Three proposed lower bounds for Tm⁴²⁺

In atomic units and in the continuum, 27 electrons around a fixed charge 69 have H = Σ (pᵢ²/2 − 69/rᵢ) + Σ 1/rᵢⱼ, with 351 pairs. E is the lowest energy.
Test these claims.
(a) Bazley's projection gives a pair a repulsion of at least 1104/35, from ⟨r₁₂⟩ = 35/1104. With 351 pairs added to the bare shells, E ≥ −(4761/2)·(2 + 8/4 + 17/9) + 351·1104/35.
(b) The shells hold 2, 8, 17. Drop the repulsion within each shell, and let the lower shells screen the nucleus: E ≥ −2·69²/2 − 8·67²/8 − 17·59²/18.
(c) 1/rᵢⱼ ≥ 1/(rᵢ + rⱼ) ≥ (1/rᵢ + 1/rⱼ)/4 reduces the nuclear charge by 26/4, and filling shells gives E ≥ −62.5²·(2 + 8/4 + 17/9)/2.

Final and intermediate bounds are rounded outwards (lower ones down, upper ones up) unless marked otherwise. The gap comes from the printed bounds.

1. A trial state. For this bound, take the filling 1s² 2p⁶ 2s² 3d¹⁰ 3s² 3p⁵, which needn't be the atom's own. Average over determinants and drop exchange. By Newton's theorem each pair repels by at most ⟨1/r⟩ of its later member, so each subshell sees a point charge Z* and can be hydrogenic. Within a nodeless one there is a further factor 1 − C(4n, 2n)/16ⁿ, at most 5/8 for 1s, 0.73 for 2p and 0.78 for 3d. Some combination of hydrogenic 2p and 3p is orthogonal to the 2p already chosen, and serves as 3p with energy at most −Z*²/18; likewise for 2s and 3s.
1s²: Z* = 69 − 5/16 = 68.6875, energy −2·68.6875²/2 ≤ −4717
2p⁶: Z* = 69 − 2 − 2.5·0.73 = 65.175, energy −6·65.175²/8 ≤ −3185
2s²: Z* = 69 − 8 − 0.5 = 60.5, energy −2·60.5²/8 ≤ −915
3d¹⁰: Z* = 69 − 10 − 4.5·0.78 = 55.49, energy −10·55.49²/18 ≤ −1710
3s²: Z* = 69 − 20 − 0.5 = 48.5, energy −2·48.5²/18 ≤ −261
3p⁵: Z* = 69 − 22 − 2 = 45, energy −5·45²/18 ≤ −562
The sum gives E ≤ −11350.

2. A bound that holds. Without repulsion the levels −4761/(2n²) fill as 2, 8, 17, so E ≥ −(4761/2)·(2 + 8/4 + 17/9) = −28037/2 ≥ −14019.

3. The claims.
(a) comes to −2947 (rounded down), and is false: the trial state lies at least 8403 below it. The projection only counts pairs with both electrons in 1s, and at most one of the 351 is there.
(b) comes to about −12538, which the bounds here don't decide. The argument fails. A point charge at the nucleus can repel more than the electron that it stands for: 1/r₁₂ ≥ 1/r₂ fails whenever electron 1 is on the far side.
(c) comes to about −11502, which the bounds here don't decide, though a numerical estimate of E, −11749 (uncertified), is below it. The argument fails. The second inequality is reversed: at the radii 1/69 and 9/69 its sides are 6.90 and 19.2.

Result: −14019 ≤ E ≤ −11350. The gap is 23.5% of the trial state's total binding, 11350.